Two-sided bounds on the π ionization energies of indene

Indene, C₉H₈, has the SMILES C1=Cc2ccccc2C1, whose order numbers its heavy atoms. Its heavy atoms are held planar, with these (x, y, z) in Å and their images under x → −x: C1 (0, 0.15, 2.40), C2 (0, 1.22, 1.58), C3 (0, 0.78, 0.18), C4 (0, 1.49, −1.02), C5 (0, 0.79, −2.23), C6 (0, −0.61, −2.23), C7 (0, −1.33, −1.03), C8 (0, −0.64, 0.17), C9 (0, −1.13, 1.60), H on C9 (0.88, −1.75, 1.82). The other hydrogens lie on the outer bisectors, with C–H = 1.09 Å. π means odd in x. Ĥ is the Coulomb Hamiltonian of 8 of its 10 valence π electrons (54 electrons in all are frozen) in 8 orbitals: π₂² π₃² π₄² π₅² of Hartree–Fock (RHF) in 6-31G, and the lowest 4 of the 5 virtual π combinations closest to the STO-3G space. Its rounded integrals define a finite-basis problem, not the continuum one. Energies are in eV, with totals counted from E(RHF) = −345.336 Eh. The Fock levels are π₂ −13.33, π₃ −10.83 (33% on C2), π₄ −8.87 (25% each on C5 and C7), π₅ −7.89 (24% on C1), π₆ 5.31 (25% on C1), π₇ 6.47, π₈ 8.75 (32% on C2) and π₉ 12.94 (22% on C3). Percentages are uncertified weights of orbitals on atoms and, below, of vectors in excitations i → a of the RHF determinant (only the largest are listed).

ψ is the lowest of 1764 ¹A′ states (in Cs). Bound the vertical ionization energies I₁ ≤ I₂ ≤ …, counted within each symmetry, to ²A″ states of C₉H₈⁺ in the same orbitals, with trial spaces of up to n + 1 holes and n particles (1h, 2h1p, …) and sharp floors under higher levels. Bounds are rounded outwards. Widths are taken from the printed bounds; other table entries, intermediate steps and diagnostics use unrounded values.

As exceptions, the intervals for I + ε and comparisons between bounds come from the printed numbers. In the tables, the Ritz value θ₁ is an upper bound, and so is rounded up.

A converged Temple bound fixes ψ's energy at −2.3825. Counted from there, Ritz values θ_j are upper bounds on I_j. Let W be the Gram matrix of their residuals, with W₁₁ = σ₁². Let β_m be level m + 1, rounded down after an untimed diagonalization and proved by a Cholesky factorization, so that I_(m+1) ≥ β_m. If θ_m < β_m, the eigenvalues of the m×m matrix θ_j δ_jk − W_jk/√((β_m − θ_j)(β_m − θ_k)) are lower bounds on I₁ to I_m (Lehmann; Temple for m = 1).

²A″ has 2352 states, beginning with 88% π₅ hole, 87% π₄ hole, 80% π₃ hole and 69% π₂ hole, and β₁ = 8.89, β₂ = 10.60 and β₃ = 12.17. The bare π₅ hole has θ = 7.888 + 2.383, and 21% of its variance is from 2h1p terms; its largest part is 10% π₄² π₅ → π₇². At 3h2p, θ₁ = 8.218, θ₂ = 9.044, W₁₁ = 4.879, W₂₂ = 5.383 and |W₁₂| = 0.008795. Temple gives I₁ ≥ 8.218 − 4.879/(8.89 − 8.218) ≈ 0.95. For m = 2 the diagonal is 8.218 − 4.879/2.382 = 6.17 and 9.044 − 5.383/1.556 = 5.58, and the coupling 0.008795/√(2.382×1.556) = 0.00457, so I₁ ≥ 5.58 and I₂ ≥ 6.16.
space | size | ms | θ₁ | σ₁ | I₁ ≥ (m = 1) | I₁ ≥ (m = 2) | I₁ ≥ (m = 3) | I₂ without β₁ | I₃ without β₂
1h | 4 | 18 | 10.28 | 6.55 | – | – | – | ≤ 11.26 | ≤ 13.21
2h1p | 68 | 18 | 9.59 | 5.71 | – | −245 | – | [−22.57, 10.47] | ≤ 12.27
3h2p | 412 | 37 | 8.22 | 2.21 | 0.95 | 5.58 | 6.18 | [6.99, 9.05] | [7.32, 10.81]
4h3p | 1176 | 310 | 8.14 | 1.51 | 5.08 | 7.19 | 7.56 | [8.15, 8.96] | [8.88, 10.68]
5h4p | 1940 | 1800 | 8.087 | 0.330 | 7.950 | 8.042 | 8.059 | [8.855, 8.897] | [10.520, 10.610]
6h5p | 2284 | 2700 | 8.0847 | 0.168 | 8.0495 | 8.0734 | 8.0777 | [8.884, 8.895] | [10.585, 10.608]
At 4h3p, m = 3 is 5.3 times as tight as Temple.

The best bounds, including those from β, compare with Koopmans' theorem (ε is the Fock level, as rounded) as follows, for the distinct tabulated levels enclosed to within 2 eV:
state | largest part | I | width/I | Koopmans' −ε | I + ε
1 ²A″ | 88% π₅ hole | [8.0777, 8.0847] | 0.087% | 7.89 | [0.1877, 0.1947]
2 ²A″ | 87% π₄ hole | [8.89, 8.895] | 0.056% | 8.87 | [0.020, 0.025]
3 ²A″ | 80% π₃ hole | [10.60, 10.608] | 0.075% | 10.83 | [−0.230, −0.222]